The order of the low levels of BeH₂⁴⁺ (triangle with sides R and 3R/2 at 60°, R = 1.25 bohr)

Two electrons move in the continuum around fixed nuclei: Be is a distance R from H(1) and H(2) is 3R/2 from it, at an angle of 60°, where R = 1.25. In atomic units Ĥ = h₁ + h₂ + 1/r₁₂, with h = −∇²/2 − 4/r_Be − 1/r_H(1) − 1/r_H(2). Energies omit the nuclear repulsion, 4/1.25 + 4/1.654 + 1/1.875 ≈ 6.152. The point group is Cs, with Be at (0.38, 0, 0), H(1) at (−0.49, −0.90, 0) and H(2) at (−1.01, 0.90, 0). Levels are numbered 1¹A′, 2¹A′, … in each sector. How much of their order can be proved?

Bounds are rounded outwards (lower ones down, upper ones up). Gaps come from the printed numbers.

The states of h below −0.85 are counted by the eigenvalues above 1 of its Birman–Schwinger kernel. Expanding that in 1950 Sturmians, with a bound on the rest, shows that eigenvalue number 31 is at most 0.953, so there are only 30: 20×a′ + 10×a″. Gaussian orbitals |i⟩ approximate those, and 11×a′ + 4×a″ more allow for correlation. Bounds on their residuals prove h ≥ Σ eᵢ|i⟩⟨i| − 0.85(1 − P), where P projects on all 45. These are the main ones used below, with their radius about the centre of charge, their mean inverse distance from each kind of centre (which shows where they sit) and their e:

orbital | √⟨r²⟩ | ⟨1/r_Be⟩ | ⟨1/r_H(1)⟩ | ⟨1/r_H(2)⟩ | e
1a′ | 0.565 | 4.00 | 0.81 | 0.61 | −9.421
2a′ | 1.15 | 1.07 | 1.32 | 0.78 | −3.896
3a′ | 1.26 | 0.99 | 0.81 | 0.91 | −3.495
1a″ | 1.26 | 1.07 | 0.70 | 0.57 | −3.216
4a′ | 1.6 | 1.07 | 0.55 | 0.46 | −2.964
5a′ | 1.8 | 0.73 | 0.65 | 0.99 | −2.241
6a′ | 2.0 | 0.67 | 0.71 | 0.57 | −2.008

Without repulsion a configuration has its bare energy, the sum of its e. A state with an electron outside P is only known to lie above −9.421 − 0.85 = −10.271, a ceiling on every bound from these orbitals. Bazley's projection restores part of the repulsion: by Cauchy–Schwarz, 1/r₁₂ is at least the operator that is (Q r₁₂ Q)⁻¹ on a set Q of configurations and 0 elsewhere, so that replacement lowers every level. Here Q holds all 2025 products, and the true Ĥ in the same space gives upper bounds (35 s). Each gap is relative to the level's distance below the one-electron ion at −9.411.

level | leading configuration (uncertified) | its bare energy | lower | upper | gap
1¹A′ | (1a′)² 98% | −9.421 − 9.421 = −18.842 | −16.655 | −16.473 | 2.6%
1³A′ | 1a′ 2a′ 97% | −9.421 − 3.896 = −13.317 | −12.485 | −12.464 | 0.69%
2¹A′ | 1a′ 2a′ 94% | −9.421 − 3.896 = −13.317 | −12.373 | −12.328 | 1.5%
2³A′ | 1a′ 3a′ 96% | −9.421 − 3.495 = −12.916 | −12.079 | −12.059 | 0.76%
3¹A′ | 1a′ 3a′ 93% | −9.421 − 3.495 = −12.916 | −12.018 | −11.986 | 1.2%
1³A″ | 1a′ 1a″ 96% | −9.421 − 3.216 = −12.637 | −11.750 | −11.728 | 0.95%
1¹A″ | 1a′ 1a″ 93% | −9.421 − 3.216 = −12.637 | −11.673 | −11.637 | 1.6%
3³A′ | 1a′ 4a′ 96% | −9.421 − 2.964 = −12.385 | −11.574 | −11.555 | 0.89%
4¹A′ | 1a′ 4a′ 92% | −9.421 − 2.964 = −12.385 | −11.479 | −11.442 | 1.8%
4³A′ | 1a′ 5a′ 93% | −9.421 − 2.241 = −11.662 | −11.021 | −10.995 | 1.6%
5¹A′ | 1a′ 5a′ 89% | −9.421 − 2.241 = −11.662 | −10.985 | −10.949 | 2.3%
5³A′ | 1a′ 6a′ 86% | −9.421 − 2.008 = −11.429 | −10.873 | −10.849 | 1.7%

The same calculation puts every other level at −10.847 or above, so exactly 6·1 + 6·3 = 24 states lie lower, counting each level's spin and spatial degeneracy. The proved order is 1¹A′ < 1³A′ < 2¹A′ < 2³A′ < 3¹A′ < 1³A″ < 1¹A″ < 3³A′ < 4¹A′ < 4³A′ < 5¹A′ < 5³A′.

Separate Temple–Lehmann bounds with correlated Gaussians narrow 1¹A′ to [−16.4828933, −16.4828579], 1³A′ to [−12.46749, −12.46621] and 1³A″ to [−11.731384, −11.730833].

Where one configuration makes up at least half of both a triplet and a singlet of the same symmetry, the best of these enclosures test Hund's rule. The means are those of the pure configuration in each spin:

configuration | levels | ⟨r₁₂⟩ | ⟨1/r₁₂⟩ | singlet − triplet | lower level
1a′ 2a′ | 1³A′, 2¹A′ | 1.32, 1.27 | 0.883, 1.06 | [0.09321, 0.13949] | triplet
1a′ 3a′ | 2³A′, 3¹A′ | 1.33, 1.26 | 0.899, 1.03 | [0.041, 0.093] | triplet
1a′ 1a″ | 1³A″, 1¹A″ | 1.25, 1.18 | 0.957, 1.11 | [0.057833, 0.094384] | triplet
1a′ 4a′ | 3³A′, 4¹A′ | 1.38, 1.33 | 0.866, 1.04 | [0.076, 0.132] | triplet
1a′ 5a′ | 4³A′, 5¹A′ | 1.81, 1.79 | 0.680, 0.741 | [0.010, 0.072] | triplet